Finite-size gap criteria for a qutrit chain with a matrix-product ground state

On an infinite chain with the states |0⟩, |1⟩, |2⟩, Ω has amplitudes ⋯A(s₁)A(s₂)⋯, where
A(0) = [[0,1], [1,1]]
A(1) = [[1,1], [0,−1]]
A(2) = [[2,1], [1,0]]
In H = Σhᵢ, each h projects 2 adjacent sites on the kernel of their density matrix in Ω. Bound the bulk gap Δ.

All bounds are rounded outwards (lower ones down, upper ones up). The percentage width comes from the printed bounds, as does the percentage after “at least”, which is rounded down.

The entries of A(s₁)A(s₂) give the 2-site states that occur in Ω:
(1,1): |00⟩ + |02⟩ + |10⟩ + |11⟩ + 3|12⟩ + |20⟩ + 2|21⟩ + 5|22⟩
(1,2): |00⟩ − |01⟩ + 2|10⟩ + |12⟩ + 3|20⟩ + |21⟩ + 2|22⟩
(2,1): |00⟩ + |01⟩ + 3|02⟩ − |10⟩ − |12⟩ + |21⟩ + 2|22⟩
(2,2): 2|00⟩ + |02⟩ − |10⟩ + |11⟩ + |20⟩ + |21⟩ + |22⟩
They span 4 of 9 dimensions. Products of length 2 span all 2×2 matrices and 3 sites have exactly 4 zero-energy states. So on any longer stretch those differ only by their end indices, and Ω is the infinite chain's only one. The range of h is the orthogonal complement, spanned by these vectors:
|01⟩ − |10⟩ − |11⟩ + |12⟩ + |20⟩ − |21⟩
|00⟩ − |01⟩ − |02⟩ − |11⟩ − |12⟩ − |20⟩ + |22⟩
2|01⟩ − |02⟩ + |10⟩ + |11⟩ − |12⟩ + |21⟩
|00⟩ − |01⟩ + |10⟩ + |11⟩ − |12⟩ − |20⟩ − 2|21⟩ + |22⟩
2|00⟩ + |01⟩ + |10⟩ − 2|11⟩ + |12⟩ − |20⟩ + |21⟩ − |22⟩

H² is H plus anticommutators, and only those of overlapping terms can be negative. Projectors obey {h₁,h₂} ≥ −c(h₁ + h₂), where c² is the largest eigenvalue x < 1 of h₁h₂. Its distinct blocks with such an x above 0:
On the 27 states connected to |000⟩ h₁ and h₂ have ranks 15 and 15; x = 0.815
So c ≤ 0.903: H² ≥ (1 − 2c)H has coefficient −0.806 and fails.

Finite-size criteria. Let εₘ be the least nonzero level of m consecutive terms. Here ε₅ ≥ 0.0822, so for weights wⱼ the translates of (Σwⱼhⱼ)² sum to at least ε₅(Σwⱼ)²H/5, by Cauchy–Schwarz. That sum counts the products of terms n apart with weight qₙ = Σwⱼwⱼ₊ₙ. Compared with q₁H², it lacks only products of commuting terms, which are ≥ 0, and h² = h bounds its excess.
Knabe's flat weights: w = (1, 1, 1, 1, 1), q = (5, 4, 3, 2, 1), so 4H² + H ≥ (5²/5)·0.0822H, which is empty unless ε₅ > 1/5.
Gosset and Mozgunov's j(m + 1 − j): w = (5, 8, 9, 8, 5), q = (259, 224, 154, 80, 25), so 224H² + 35H ≥ (35²/5)·0.0822H, which is empty unless ε₅ > 1/7.

The transfer map E(X) = ΣA(s)XA(s)ᵀ is [[5,3,3,3], [2,−1,2,0], [2,2,−1,0], [2,1,1,2]] on X₁₁,X₁₂,X₂₁,X₂₂. From (x + 3)(x + 1)(x − 1)(x − 8) = 0 its top eigenvalue is λ = 8, with left eigenvector L = [[2,1], [1,1]] and right R = [[7,2], [2,3]]. The next in modulus is −3, so the correlation length is 1.02.

One site has density matrix [[30,16,48], [16,21,46], [48,46,117]]/168. A single mode Σₓe^(ikx)(Oₓ − ⟨O⟩)Ω is orthogonal to Ω, so Δ is at most its energy f/S, where f and S are the Fourier sums over all x of ⟨O₀†HOₓ⟩ and of the connected Cₓ = ⟨O₀†Oₓ⟩. Cₓ and S come from unrounded values:
O | ⟨O⟩ | C₀, C₁, C₂ | f | k | S | Δ ≤
|0⟩⟨0| | 5/28 | 115/784, 117/3136, 19/25088 | 0.0998 + 0.0325 cos k | 0 | 0.224 | 0.591
|0⟩⟨1| | 2/21 | 409/3528, −0.0158, 0.00739 | 0.0697 + 0.00979 cos k | π | 0.171 | 0.351
|0⟩⟨2| | 2/7 | 241/392, −53/3136, 0.0152 | 0.3343 + 0.1551 cos k | π | 0.7022 | 0.256
|1⟩⟨0| | 2/21 | 299/1764, −0.0158, 0.00739 | 0.2163 + 0.01860 cos k | π | 989/4410 | 0.882
|1⟩⟨1| | 1/8 | 7/64, 0, 0 | 0.148 − 0.00647 cos k | 0 | 7/64 | 1.30
|1⟩⟨2| | 23/84 | 0.621, 0.0121, 0.0000841 | 0.831 + 0.0148 cos k | 0 | 0.646 | 1.31
|2⟩⟨0| | 2/7 | 19/196, −53/3136, 0.0152 | 0.0834 + 0.00367 cos k | π | 271/1470 | 0.433
|2⟩⟨1| | 23/84 | 353/7056, 0.0121, 0.0000841 | 0.0543 + 0.0221 cos k | 0 | 0.0747 | 1.03
|2⟩⟨2| | 39/56 | 663/3136, 17/784, 17/6272 | 0.2508 + 0.001708 cos k | 0 | 0.2610 | 0.968
Optimizing a plane wave of one tensor B that replaces the A's on 1, 2, 3, 4, 5 sites (8, 24, 72, 216, 648 parameters, 2 s) gives Δ ≤ 0.0911, 0.09002, 0.08989, 0.08988, 0.08987 at k = π.

The lower bounds from each length follow, but no length makes a finite-size criterion positive. A semidefinite program also finds a γ for which H² − γH splits into positive m-term pieces and positive distant products, so Δ ≥ γ.
m | largest matrix | εₘ ≥ | unknowns in the program | γ | seconds
2 | 27 | 0.0970 | 15 | fails (≈ −0.074) | 0.01
3 | 81 | 0.0871 | 276 | 0.0874 | 0.1
4 | 243 | 0.0837 | 3003 | 0.08948 | 10
5 | 729 | 0.0822 | – | not run | 0.5

So 0.08948 ≤ Δ ≤ 0.08987, a width of 0.43% of the upper bound. The level ε₅ ≤ 0.0823, with 39, 46, 10, 4, 1% of its energy on successive terms, lies at least 8.0% below Δ: the ends put it inside the bulk gap.

Multiplying A(0) by t and rebuilding h gives these brackets, from γ on 3 terms and B on 4 sites:
t | correlation length | Δ
1/3 | 0.834 | 0.0214 to 0.0884
1/2 | 0.868 | 0.0751 to 0.116
1 | 1.02 | 0.0874 to 0.0899
2 | 1.18 | 0.0421 to 0.0432
3 | 1.14 | 0.0219 to 0.0261